Moment hierarchy for the spin-1/2 Heisenberg model on the anisotropic triangular lattice, J = (0.5, 1)

Spins 1/2 sit on the infinite anisotropic triangular lattice. Its 2D cell has one site (A), and A(0,1) is A shifted by (0,1) cells. Each cell's three bonds form two symmetry classes:
class 1, J₁ = 0.5: A–A(0,1), A–A(1,−1) (making a connected net)
class 2, J₂ = 1: A–A(1,0) (making chains)
H = Σ J Sᵢ·Sⱼ counts each bond once, with ħ = 1. Bound the ground-state energy per site, e.

Bounds and proved ranges are rounded outwards (lower ends down, upper ends up). Gaps and percentages come from the printed numbers.

Let c₁, c₂ be the means of ⟨S·S⟩ over each class. Then e = c₁ + c₂. Squares give a first bound. Their four-spin terms cancel by S×S = iS, and an unbonded pair is given its extreme S·S.
Let S be A's spin, and L₁ the sum over A(0,1), A(0,−1), A(1,−1), A(−1,1) and L₂ the sum over A(1,0), A(−1,0). For U = −2.18 S − 0.17 L₁ − 0.5 L₂ + iS×(0.35 L₁ + L₂) and V = 1.09 + S·(0.35 L₁ + L₂),
  0 ≤ U†·U + V² = 4.7524 + 2.7887 S·L₁ + 6.72 S·L₂ + 0.120775 L₁² + 0.695 L₁·L₂ + L₂².
On average S·L₁ = 4c₁, S·L₂ = 2c₂, L₁² ≤ 5 + 4c₂, L₁·L₂ ≤ 1 + 4c₁ and L₂² ≤ 2, so 13.9348 c₁ + 13.9231 c₂ ≥ −8.051275.
Multiplying by 0.07176 gives e ≥ −0.57776 + R, with the remainder R = 0.00004 c₁ + 0.00088 c₂ (rounded away from zero). Since c₁ ≥ −3/4 and c₂ ≥ −3/4, R ≥ −0.00069. So e ≥ −0.5785.

Any state bounds e from above. These repeat a unit along the given cell vectors, perhaps with commuting or disjoint gates on top, so that interval arithmetic can evaluate them on the infinite lattice.
optimized unit | repeated by | e ≤
seven unentangled spins | (3,1) (1,−2) | −0.2808
seven spins with 21 commuting gates exp(−iθSᶻSᶻ), one a bond, in local axes | (3,1) (1,−2) | −0.4129
one 16-site cluster | (4,−4) (2,2) | −0.4294
one 16-site cluster joined by four 4-site gates | (4,−4) (2,2) | −0.4429

The matrix ⟨P†Q⟩ over any list of operators is positive semidefinite in every state. A ground state averaged over symmetries keeps its energy, so entries can be equated under translations and 4 point operations, and many vanish or coincide by spin symmetries and time reversal. Optimizing over the remaining entries, or moments, is a semidefinite program, whose dual certificate is verified in interval arithmetic. The list is centred on A, with 1 included, and reach is the sum of an operator's sites' distances from the centre, in bonds. For example, with A, A(0,1), A(1,0) as sites 0 to 2, the matrix's real part, summed over components, includes
P \ Q | S₀ | S₁ | S₂ | iS₀×S₁ | iS₀×S₂
S₀ | 3/4 | c₁ | c₂ | −c₁ | −c₂
S₁ | c₁ | 3/4 | c₁ | c₁ | 0
S₂ | c₂ | c₁ | 3/4 | 0 | c₂
iS₀×S₁ | −c₁ | c₁ | 0 | 3/8 − (1/2)c₁ | (1/2)c₁
iS₀×S₂ | −c₂ | 0 | c₂ | (1/2)c₁ | 3/8 − (1/2)c₂

rung | operators added (how many) | moments | e ≥ | relative gap to −0.4429 | uncertified c₁, c₂ | seconds
1 | Sᵢ to reach 1 (7) | 6 | −0.8438 | 91% | −0.19, −0.66 | <0.1
2 | Sᵢ to reach 4 (61) | 60 | −0.8438 | 91% | −0.19, −0.66 | <0.1
3 | Sᵢ·Sⱼ on bonds to reach 4 (42) | 124 | −0.6402 | 45% | −0.11, −0.53 | <0.1
4 | Sᵢ×Sⱼ on bonds to reach 5 (72) | 360 | −0.5036 | 14% | −0.07, −0.44 | 0.3
5 | rank-2 SᵢSⱼ on bonds to reach 4 (42) | 360 | −0.5036 | 14% | −0.07, −0.44 | 0.3
6 | products of spins two steps apart to reach 3 (135) | 1003 | −0.4948 | 12% | −0.07, −0.43 | 1
7 | three-spin products to reach 2 (60) | 1296 | −0.4839 | 9.3% | −0.05, −0.43 | 2
8 | Sᵢ to reach 5 (91); Sᵢ·Sⱼ on bonds to reach 10 (240); rank-2 SᵢSⱼ on bonds to reach 5 (72); three-spin products to reach 5 (396) | 6996 | −0.4780 | 7.9% | −0.05, −0.43 | 100
Rank 2 is the symmetric traceless part of the tensor product, and pairs two steps apart get all three products. Three-spin products live on connected triples, as Sᵢ(Sⱼ·Sₖ) and Sᵢ·(Sⱼ×Sₖ). The levels of a two-arm star require 2c₂ ≥ −1, but rungs 1, 2 and 3 have −1.32, −1.32 and −1.06. Rung 4 has −0.88.

Starting from rung 7's −0.4839, each group of operators is either dropped or extended by one shell, and the extensions' gains were used to choose rung 8:
operators | e ≥ if dropped | next reach (how many) | moments | e ≥ if extended
Sᵢ | −0.4977 | 5 (91) | 1581 | −0.4831
Sᵢ·Sⱼ on bonds | −0.4839 | 5 (72) | 1419 | −0.4838
Sᵢ×Sⱼ on bonds | −0.5019 | 6 (90) | 1439 | −0.4837
rank-2 SᵢSⱼ on bonds | −0.4839 | 5 (72) | 1419 | −0.4839
products of spins two steps apart | −0.4861 | 4 (261) | 1921 | −0.4832
three-spin products | −0.4948 | 3 (156) | 1648 | −0.4813
Dropping Sᵢ×Sⱼ on bonds costs most, 0.018 or 44% of that rung's gap. Of the extensions that were run, that of three-spin products gains most, 0.0026 or 6.3% of that rung's gap. Adding Sᵢ·Sⱼ on bonds gained 0.2036 at first, but none of that is lost by dropping them now.

Rung 8 raises the −0.5785 worked out above to −0.4780, with a separate certificate that isn't printed. So −0.4780 ≤ e ≤ −0.4429, which is 0.1621 to 0.1972 below the unentangled state's −0.2808. Diagonalizing 18 sites with periods (4,−1) (2,−5) gives an uncertified −0.4800, which the lower bound rules out for the infinite lattice. Minimizing and maximizing a mean under rung 7 and e ≤ −0.4429 bounds it too.
symmetry-averaged mean | rung 8, uncertified | best trial state | proved range
c₁ | −0.051 | −0.022 | −0.154 to 0.014
c₂ | −0.427 | −0.421 | −0.459 to −0.289
S·S on A–A(1,1) (2 steps) | 0.074 | not run | −0.057 to 0.198
S·S on A–A(1,−2) (2 steps) | 0.078 | not run | −0.239 to 0.225
S·S on A–A(2,1) (3 steps) | −0.089 | not run | −0.289 to 0.146
S·S on A–A(1,2) (3 steps) | 0.048 | not run | ≥ −0.275
S·S on A–A(2,2) (4 steps) | −0.026 | not run | not run

At other values of the spin S, rung 7 and a state with commuting gates, its repeating unit and angles chosen afresh for each row, give these bounds, beside the rung's uncertified means, all divided by S²:
S | e/S² ≥ | e/S² ≤ | relative gap | c₁ | c₂ | S·S on A–A(1,1)
1 | −1.5239 | −1.3662 | 12% | −0.20 | −1.32 | 0.41
3/2 | −1.3777 | −1.2812 | 7.5% | −0.22 | −1.16 | 0.50
2 | −1.3086 | −1.2402 | 5.5% | −0.23 | −1.08 | 0.54
5/2 | −1.2688 | −1.2161 | 4.3% | −0.23 | −1.04 | 0.57
3 | −1.2431 | −1.2003 | 3.6% | −0.23 | −1.01 | 0.59